Three-index conditions on a few orbitals: H₂GeAsH, (10e, 9o)

The model geometry is planar Cs, with these bond lengths in Å: Ge–As 2.23; Ge–H1 1.54; Ge–H2 1.54; As–H3 1.53. Angles: H1–Ge–As 122°, H2–Ge–As 127°, H3–As–Ge 90°. Dihedral: H1–Ge–As–H3 180°. H is the Coulomb Hamiltonian of 10 electrons in the 9 natural orbitals of a ¹A′ CASSCF/cc-pVDZ solution, with 29 inner orbitals (21 a′, 8 a″) kept full. This finite model is defined by its integrals in double precision, and its lower bounds say nothing about the continuum.

Orbitals (Cs labels; main atomic weights):
1 (a′): mainly s; As 4s 77%, Ge 4p 11%
2 (a′): σ(Ge–H1); H1 1s 42%, Ge 4p 25%, Ge 4s 20%
3 (a′): σ(As–H3); As 4p 61%, H3 1s 29%
4 (a′): σ(Ge–As); As 4p 43%, Ge 4p 24%, H3 1s 15%
5 (a″): π(Ge–As); As 4p 60%, Ge 4p 39%
6 (a″): π*(Ge–As); Ge 4p 59%, As 4p 39%
7 (a′): σ*(Ge–As, As–H3); As 4p 48%, Ge 4s 22%
8 (a′): σ*(Ge–H1, As–H3); H3 1s 30%, As 4p 22%, H1 1s 17%
9 (a′): σ*(Ge–As, Ge–H1); Ge 4p 44%, H1 1s 23%

The determinant Φ with occupations |222220000⟩ lies at −4311.2202 hartree. E is H's lowest singlet eigenvalue, in millihartree (mEh) from there, and −E will be called the correlation energy. On which orbitals must T1 and T2′ be imposed to mend the DQG lower bound?

Energy bounds are rounded outwards (lower ones down, upper ones up). The gaps and percentages that follow come from the printed numbers.

⟨H⟩ is linear in the one- and two-electron density matrices (the moments), so its minimum under conditions that every state obeys is a lower bound, here certified in interval arithmetic. The minimizing moments are called the optimum. With annihilators a, occupations n = a†a and their total N, ⟨B†B⟩ ≥ 0 for any linear combination B of monomials aa (D), a†a† (Q) or a†a (G). For aaa (T1) or a†aa (T2), the three-electron terms cancel in ⟨B†B + BB†⟩ ≥ 0. T2′ is ⟨B†B + CC†⟩ ≥ 0, where C is of type a†aa and B adds single annihilators to it. The moments are spin-invariant, and obey the sum rules ⟨X(N − 10)⟩ = ⟨XS_z⟩ = 0 for X = 1 or a†a.

Full CI (2,744 ¹A′ functions) gives a state Ψ with the leading weights |222220000⟩ 0.905, |222202000⟩ 0.037, |222111100⟩ 0.0093, |222020200⟩ 0.0033, |220220020⟩ 0.0028, |221120110⟩ 0.0026 and occupations 1.993, 1.977, 1.969, 1.963, 1.902, 0.102, 0.041, 0.033, 0.019. Ψ proves E ≤ −79.270 and is numerically exact, so a lower bound's gap to that is its own slack. DQG gives E ≥ −93.13 in 1.9 s, a gap of 13.86 mEh, or 17% of the correlation energy.

Restricted to k orbitals, T1 and T2′ are matrices with one row for each operator, or k(2k² − k + 1) spin-adapted rows. The DQG optimum, with (uncertified) occupations 1.985, 1.971, 1.963, 1.957, 1.887, 0.128, 0.047, 0.036, 0.025, violates them by over 10⁻⁵ on 5 of the 36 pairs, 43 of the 84 triples and 117 of the 126 quadruples of orbitals. An eigenvalue is the least value of a condition's mean square over B with coefficients of norm 1. Each line below adds the conditions on one of the most violated sets to DQG, or on all sets of a size at once, as separate matrices.
orbitals | rows | lowest eigenvalue | E ≥ | DQG gap closed
{2,9} | 14 | −0.00071 | −93.12 | 0.1%
{1,9} | 14 | −0.00062 | −93.12 | 0.1%
{5,7,9} | 48 | −0.0024 | −93.11 | 0.1%
{2,4,5} | 48 | −0.0021 | −93.08 | 0.4%
{2,4,9} | 48 | −0.0020 | −93.08 | 0.4%
{3,4,7,8} | 116 | −0.0060 | −92.86 | 1.9%
{1,5,6,8} | 116 | −0.0054 | −93.06 | 0.5%
{3,7,8,9} | 116 | −0.0039 | −92.93 | 1.4%
{2,4,5,7} | 116 | −0.0037 | −93.03 | 0.7%
all pairs | 504 | – | −93.12 | 0.1%
all triples | 4032 | – | −92.90 | 1.7%

Now grow the best of those quadruples, 3 [σ(As–H3)], 4 [σ(Ge–As)], 7 [σ*(Ge–As, As–H3)] and 8 [σ*(Ge–H1, As–H3)], by adding each time the orbital that exposes the lowest eigenvalue. The DQG optimum violates T1 on the set. Take B₁ = a₇↓a₄↑a₃↑ and B₂ = a₈↓a₄↑a₃↑ (braces are anticommutators).
rounded mean of | Ψ | DQG
{B₁†, B₁} = n₃↑n₄↑n₇↓ + (1−n₃↑)(1−n₄↑)(1−n₇↓) = 1 − n₃↑ − n₄↑ − n₇↓ + n₃↑n₄↑ + n₃↑n₇↓ + n₄↑n₇↓ | 0.0091 | 0.0067
{B₂†, B₂} = n₃↑n₄↑n₈↓ + (1−n₃↑)(1−n₄↑)(1−n₈↓) | 0.0064 | 0.0015
{B₁†, B₂} = [n₃↑n₄↑ − (1−n₃↑)(1−n₄↑)]a†₇↓a₈↓ = −(1 − n₃↑ − n₄↑)a†₇↓a₈↓ | 0.0046 | 0.0057
In the last column the cross term's size exceeds the Cauchy–Schwarz limit √(0.0067×0.0015) = 0.0032. For B = B₁ − B₂, ⟨B†B + BB†⟩ = 0.0067 + 0.0015 − 2×0.0057 = −0.0032, against 0.0063 in Ψ.
The DQG optimum violates T2′ on the set. Take B₁ = a†₇↓a₈↑a₄↓, B₂ = a†₇↓a₈↑a₃↓ and B₃ = a†₈↓a₈↑a₃↓.
rounded mean of | Ψ | DQG
{B₁†, B₁} = n₄↓(1−n₇↓)n₈↑ + (1−n₄↓)n₇↓(1−n₈↑) = n₇↓ − n₄↓n₇↓ + n₄↓n₈↑ − n₇↓n₈↑ | 0.0188 | 0.0132
{B₂†, B₂} = n₃↓(1−n₇↓)n₈↑ + (1−n₃↓)n₇↓(1−n₈↑) | 0.0118 | 0.0061
{B₃†, B₃} = n₃↓n₈↑(1−n₈↓) + (1−n₃↓)(1−n₈↑)n₈↓ | 0.0084 | 0.0029
{B₁†, B₂} = [(1−n₇↓)n₈↑ − n₇↓(1−n₈↑)]a†₄↓a₃↓ = −(n₇↓ − n₈↑)a†₄↓a₃↓ | −0.0048 | −0.0048
{B₁†, B₃} = −[n₈↑ + (1−n₈↑)]a†₄↓a†₈↓a₇↓a₃↓ = −a†₄↓a†₈↓a₇↓a₃↓ | −0.0044 | −0.0032
{B₂†, B₃} = −[n₃↓n₈↑ − (1−n₃↓)(1−n₈↑)]a†₈↓a₇↓ = (1 − n₃↓ − n₈↑)a†₈↓a₇↓ | −0.0019 | −0.0038
For B = B₁ + 2B₂ + 2B₃, the last column gives ⟨B†B + BB†⟩ = 0.0132 + 4×0.0061 + 4×0.0029 − 4×0.0048 − 4×0.0032 − 8×0.0038 = −0.0132, against 0.0476 in Ψ. With 116 rows on {3,4,7,8} (0.8 s), E ≥ −92.86: 1.9% of the DQG gap is closed.

Adding orbital 1, 2, 5, 6 or 9 would expose an eigenvalue of −0.0042, −0.0037, −0.0019, −0.0023 or −0.0044, so 9 [σ*(Ge–As, Ge–H1)] is next. The previous optimum violates T1 on the enlarged set. Take B₁ = a₉↑a₈↑a₄↑, B₂ = a₉↑a₇↑a₃↑, B₃ = a₉↑a₇↑a₄↑ and B₄ = a₈↑a₇↑a₄↑.
rounded mean of | Ψ | optimum
{B₁†, B₁} = n₄↑n₈↑n₉↑ + (1−n₄↑)(1−n₈↑)(1−n₉↑) = 1 − n₄↑ − n₈↑ − n₉↑ + n₄↑n₈↑ + n₄↑n₉↑ + n₈↑n₉↑ | 0.01110 | 0.01078
{B₂†, B₂} = n₃↑n₇↑n₉↑ + (1−n₃↑)(1−n₇↑)(1−n₉↑) | 0.00729 | 0.00628
{B₃†, B₃} = n₄↑n₇↑n₉↑ + (1−n₄↑)(1−n₇↑)(1−n₉↑) | 0.00573 | 0.00339
{B₄†, B₄} = n₄↑n₇↑n₈↑ + (1−n₄↑)(1−n₇↑)(1−n₈↑) | 0.00425 | 0.00205
{B₁†, B₂} = [n₉↑ + (1−n₉↑)]a†₄↑a†₈↑a₇↑a₃↑ = a†₄↑a†₈↑a₇↑a₃↑ | 0.00442 | 0.00352
{B₁†, B₃} = [n₄↑n₉↑ − (1−n₄↑)(1−n₉↑)]a†₈↑a₇↑ = −(1 − n₄↑ − n₉↑)a†₈↑a₇↑ | −0.00101 | −0.00178
{B₁†, B₄} = −[n₄↑n₈↑ − (1−n₄↑)(1−n₈↑)]a†₉↑a₇↑ = (1 − n₄↑ − n₈↑)a†₉↑a₇↑ | 0.00205 | 0.00262
{B₂†, B₃} = [n₇↑n₉↑ − (1−n₇↑)(1−n₉↑)]a†₃↑a₄↑ = −(1 − n₇↑ − n₉↑)a†₃↑a₄↑ | 0.00233 | 0.00307
{B₂†, B₄} = [n₇↑ + (1−n₇↑)]a†₃↑a†₉↑a₈↑a₄↑ = a†₃↑a†₉↑a₈↑a₄↑ | −0.00015 | −0.00009
{B₃†, B₄} = [n₄↑n₇↑ − (1−n₄↑)(1−n₇↑)]a†₉↑a₈↑ = −(1 − n₄↑ − n₇↑)a†₉↑a₈↑ | −0.00010 | 0.00079
For B = B₁ − 2B₂ + 2B₃ − 2B₄, the last column gives ⟨B†B + BB†⟩ = 0.01078 + 4×0.00628 + 4×0.00339 + 4×0.00205 − 4×0.00352 − 4×0.00178 − 4×0.00262 − 8×0.00307 − 8×0.00009 − 8×0.00079 = −0.00562, against 0.03122 in Ψ.
The previous optimum violates T2′ on the enlarged set. Take B₁ = a†₉↓a₈↑a₃↑, B₂ = a†₈↓a₉↑a₄↑, B₃ = a†₇↓a₉↑a₃↑ and B₄ = a†₈↓a₉↑a₃↑, with {B₁†, B₂} = 0.
rounded mean of | Ψ | optimum
{B₁†, B₁} = n₃↑n₈↑(1−n₉↓) + (1−n₃↑)(1−n₈↑)n₉↓ = n₉↓ + n₃↑n₈↑ − n₃↑n₉↓ − n₈↑n₉↓ | 0.0083 | 0.0083
{B₂†, B₂} = n₄↑(1−n₈↓)n₉↑ + (1−n₄↑)n₈↓(1−n₉↑) | 0.0074 | 0.0073
{B₃†, B₃} = n₃↑(1−n₇↓)n₉↑ + (1−n₃↑)n₇↓(1−n₉↑) | 0.0104 | 0.0065
{B₄†, B₄} = n₃↑(1−n₈↓)n₉↑ + (1−n₃↑)n₈↓(1−n₉↑) | 0.0109 | 0.0065
{B₁†, B₃} = [n₃↑ + (1−n₃↑)]a†₇↓a†₈↑a₉↓a₉↑ = a†₇↓a†₈↑a₉↓a₉↑ | −0.0010 | −0.0011
{B₁†, B₄} = −[n₃↑ + (1−n₃↑)]a†₈↑a†₈↓a₉↓a₉↑ = −a†₈↑a†₈↓a₉↓a₉↑ | −0.0035 | −0.0043
{B₂†, B₃} = −[n₉↑ + (1−n₉↑)]a†₄↑a†₇↓a₈↓a₃↑ = −a†₄↑a†₇↓a₈↓a₃↑ | −0.0028 | −0.0021
{B₂†, B₄} = [(1−n₈↓)n₉↑ − n₈↓(1−n₉↑)]a†₄↑a₃↑ = −(n₈↓ − n₉↑)a†₄↑a₃↑ | 0.0043 | 0.0056
{B₃†, B₄} = −[n₃↑n₉↑ − (1−n₃↑)(1−n₉↑)]a†₈↓a₇↓ = (1 − n₃↑ − n₉↑)a†₈↓a₇↓ | −0.0052 | −0.0047
For B = B₁ − B₂ + B₃ + 2B₄, the last column gives ⟨B†B + BB†⟩ = 0.0083 + 0.0073 + 0.0065 + 4×0.0065 − 2×0.0011 − 4×0.0043 + 2×0.0021 − 4×0.0056 − 4×0.0047 = −0.0083, against 0.0213 in Ψ. With 230 rows on {3,4,7,8,9} (0.9 s), E ≥ −92.23: 6.5% of the DQG gap is closed.

Adding orbital 1, 2, 5 or 6 would expose an eigenvalue of −0.0059, −0.0080, −0.0034 or −0.0031, so 2 [σ(Ge–H1)] is next. The previous optimum violates T1 on the enlarged set. Take B₁ = a₇↑a₃↑a₂↑, B₂ = a₉↑a₃↑a₂↑, B₃ = a₈↑a₄↑a₃↑ and B₄ = a₇↑a₄↑a₃↑.
rounded mean of | Ψ | optimum
{B₁†, B₁} = n₂↑n₃↑n₇↑ + (1−n₂↑)(1−n₃↑)(1−n₇↑) = 1 − n₂↑ − n₃↑ − n₇↑ + n₂↑n₃↑ + n₂↑n₇↑ + n₃↑n₇↑ | 0.012234 | 0.012819
{B₂†, B₂} = n₂↑n₃↑n₉↑ + (1−n₂↑)(1−n₃↑)(1−n₉↑) | 0.003427 | 0.003641
{B₃†, B₃} = n₃↑n₄↑n₈↑ + (1−n₃↑)(1−n₄↑)(1−n₈↑) | 0.005790 | 0.003397
{B₄†, B₄} = n₃↑n₄↑n₇↑ + (1−n₃↑)(1−n₄↑)(1−n₇↑) | 0.005006 | 0.003300
{B₁†, B₂} = [n₂↑n₃↑ − (1−n₂↑)(1−n₃↑)]a†₇↑a₉↑ = −(1 − n₂↑ − n₃↑)a†₇↑a₉↑ | 0.002589 | 0.003958
{B₁†, B₃} = −[n₃↑ + (1−n₃↑)]a†₂↑a†₇↑a₈↑a₄↑ = −a†₂↑a†₇↑a₈↑a₄↑ | −0.000839 | −0.000260
{B₁†, B₄} = −[n₃↑n₇↑ − (1−n₃↑)(1−n₇↑)]a†₂↑a₄↑ = (1 − n₃↑ − n₇↑)a†₂↑a₄↑ | 0.002174 | 0.002788
{B₂†, B₃} = −[n₃↑ + (1−n₃↑)]a†₂↑a†₉↑a₈↑a₄↑ = −a†₂↑a†₉↑a₈↑a₄↑ | 0.002680 | 0.002469
{B₂†, B₄} = −[n₃↑ + (1−n₃↑)]a†₂↑a†₉↑a₇↑a₄↑ = −a†₂↑a†₉↑a₇↑a₄↑ | 0.002094 | 0.001781
{B₃†, B₄} = [n₃↑n₄↑ − (1−n₃↑)(1−n₄↑)]a†₈↑a₇↑ = −(1 − n₃↑ − n₄↑)a†₈↑a₇↑ | 0.002927 | 0.002354
For B = B₁ − 2B₂ + 3B₃ − 2B₄, the last column gives ⟨B†B + BB†⟩ = 0.012819 + 4×0.003641 + 9×0.003397 + 4×0.003300 − 4×0.003958 − 6×0.000260 − 4×0.002788 − 12×0.002469 + 8×0.001781 − 12×0.002354 = −0.001016, against 0.023458 in Ψ.
The previous optimum violates T2′ on the enlarged set. Take B₁ = n₂↑a₉↑, B₂ = n₂↓a₉↑, B₃ = a†₂↓a₉↓a₄↑ and B₄ = a†₂↓a₉↓a₂↑, with {B₁†, B₃} = 0.
rounded mean of | Ψ | optimum
{B₁†, B₁} = n₂↑n₉↑ + n₂↑(1−n₉↑) = n₂↑ | 0.9885 | 0.9853
{B₂†, B₂} = n₂↓n₉↑ + n₂↓(1−n₉↑) | 0.9885 | 0.9853
{B₃†, B₃} = (1−n₂↓)n₄↑n₉↓ + n₂↓(1−n₄↑)(1−n₉↓) | 0.0174 | 0.0156
{B₄†, B₄} = n₂↑(1−n₂↓)n₉↓ + (1−n₂↑)n₂↓(1−n₉↓) | 0.0036 | 0.0014
{B₁†, B₂} = n₂↑n₂↓n₉↑ + n₂↑n₂↓(1−n₉↑) = n₂↑n₂↓ | 0.9846 | 0.9826
{B₁†, B₄} = −a†₂↓a₉↓a₂↑a†₂↑a†₉↑a₂↑ = a†₂↓a†₉↑a₉↓a₂↑ | 0.0003 | 0.0013
{B₂†, B₃} = −a†₂↓a†₉↑a₂↓a†₂↓a₉↓a₄↑ = −a†₂↓a†₉↑a₉↓a₄↑ | −0.0004 | −0.0007
{B₂†, B₄} = −a†₂↓a†₉↑a₂↓a†₂↓a₉↓a₂↑ = −a†₂↓a†₉↑a₉↓a₂↑ | −0.0003 | −0.0013
{B₃†, B₄} = [(1−n₂↓)n₉↓ − n₂↓(1−n₉↓)]a†₄↑a₂↑ = −(n₂↓ − n₉↓)a†₄↑a₂↑ | 0.0047 | 0.0049
For B = B₁ − B₂ + B₃ − 3B₄, the last column gives ⟨B†B + BB†⟩ = 0.9853 + 0.9853 + 0.0156 + 9×0.0014 − 2×0.9826 − 6×0.0013 + 2×0.0007 − 6×0.0013 − 6×0.0049 = −0.0100, against 0.0266 in Ψ. With 402 rows on {2,3,4,7,8,9} (1.8 s), E ≥ −90.37: 20% of the DQG gap is closed.

Adding orbital 1, 5 or 6 would expose an eigenvalue of −0.0072, −0.0048 or −0.0050, so 1 [mainly s] is next. With 644 rows on {1,2,3,4,7,8,9} (7.0 s), E ≥ −85.95: 52% of the DQG gap is closed.

Adding orbital 5 or 6 would expose an eigenvalue of −0.0059 or −0.0053, so 5 [π(Ge–As)] is next. With 968 rows on {1,2,3,4,5,7,8,9} (8.7 s), E ≥ −84.49: 62% of the DQG gap is closed.

Orbital 6 [π*(Ge–As)] comes last. With 1,386 rows on {1,2,3,4,5,6,7,8,9} (16 s), E ≥ −79.633: 97% of the DQG gap is closed, and 0.363 mEh (0.46% of the correlation energy) is left.

So 7 of the 9 orbitals, with 46% of the rows, bring 53% of what all 9 gain.